Positive kernels for the spin-3/2 chain with Ising couplings 1/r², a transverse field and short-range Ising bonds

Each site n ∈ ℤ has a spin Sₙ of length 3/2 (ħ = 1), and

H = Σₙ Σᵣ J(r) SˣₙSˣₙ₊ᵣ + Σₙ [−3 Sᶻₙ + 0.5 SˣₙSˣₙ₊₁],

with J(r) = 1/r² for every r ≥ 1. Bound the ground-state energy per site, e, with no cut-off on the range.

Bounds are rounded outwards (lower ones down, upper ones up), and each term of a lower bound is rounded down. Gaps and percentages come from the printed numbers.

For a block of ℓ adjacent spins with total spin T, let Q(ℓ) = (Tˣ)² ≥ 0. Summed over positions, it holds each pair at distance r < ℓ with weight 2(ℓ − r), and each (Sˣₙ)² with weight ℓ. Since J = 1, 1/4, 1/9, 1/16, 1/25, 1/36, … is convex, the numbers a(ℓ) = [J(ℓ − 1) − 2J(ℓ) + J(ℓ + 1)]/2 are positive: a(4) = 47/3600, a(5) = 37/7200, a(6) ≈ 0.00243, a(7) ≈ 0.00129, …. Per site, the sum of a(ℓ)Q(ℓ) over ℓ ≥ 4 is ½G(0) (Sˣₙ)² + Σᵣ G(r) SˣₙSˣₙ₊ᵣ, where G equals J for r ≥ 3 and continues inwards along a straight line, G(2) = 23/144, G(1) = 5/24 and G(0) = 37/144. G is called a positive kernel because this operator is nonnegative. Odd blocks have half-integer spin and Q ≥ 1/4, so it is even at least (1/4)[a(5) + a(7) + …] ≥ 0.0018.

Taking that operator out of H leaves J − G = 19/24 at r = 1 and 13/144 at r = 2, the short-range terms, and the self-energy −(37/288) (Sˣₙ)². This is the sum of the translates of

K = (31/48) (Sˣ₁Sˣ₂ + Sˣ₂Sˣ₃) + (13/144) Sˣ₁Sˣ₃ − Sᶻ₁ − Sᶻ₂ − Sᶻ₃ − (37/864) [(Sˣ₁)² + (Sˣ₂)² + (Sˣ₃)²],

and so at least K's lowest level per site. The sectors of K begin at −4.96194 for even parity of the number of steps down from all spins up and −4.740 for odd. So e ≥ −4.962 + 0.0018 = −4.9602.

A matrix-product state of bond dimension 24, with blocks of over 49 spins bounded piecewise by Cauchy–Schwarz, gives e ≤ −4.772. It has ⟨Q(4)⟩ = 1.88, ⟨Q(5)⟩ = 2.47, ⟨Q(6)⟩ = 2.66, ⟨Q(7)⟩ = 3.18 and ⟨Q(12)⟩ = 4.94. Its Σ a(ℓ)[⟨Q(ℓ)⟩ − min Q(ℓ)] over 4 ≤ ℓ ≤ 49 is 0.057, which is 30% of the gap from −4.772 down to −4.9602.

Below, couplings that fit in a cluster are bounded by minimizing over density matrices with equal left and right marginals. The longer ones are each set to their least value, −2.25 J(r), or absorbed in a kernel that equals J at those distances. It is the straight line, or an optimized one that may hold any squares of weighted sums of 25 adjacent spins and reweight the odd blocks. A gap is the distance to −4.772 as a fraction of |e| ≈ 4.772.

spins | ΣJ beyond the cluster | bond by bond | gap | straight line | gap | optimized | gap | its time
3 | 0.39 | −5.661 | 19% | −4.885 | 2.4% | −4.865 | 1.9% | 0.09 s
4 | 0.28 | −5.478 | 15% | −4.840 | 1.4% | −4.832 | 1.3% | 1 s

Altogether −4.832 ≤ e ≤ −4.772. The lower bound comes from the table's optimized entry for four spins, by a separate certificate that is not printed. On four spins the optimized kernel leaves a gap of 0.060, 12 times smaller than the 0.706 from bounding far bonds one by one. The kernels there, and the uncertified means of SˣₙSˣₙ₊ᵣ, are:

r | J | straight-line G | optimized G | mean with the optimized G | in the trial state
0 | – | 0.153 | 0.115 | – | –
1 | 1.0 | 0.130 | 0.094 | −0.682 | −0.599
2 | 0.25 | 0.108 | 0.074 | 0.578 | 0.401
3 | 0.11 | 0.085 | 0.075 | −0.682 | −0.309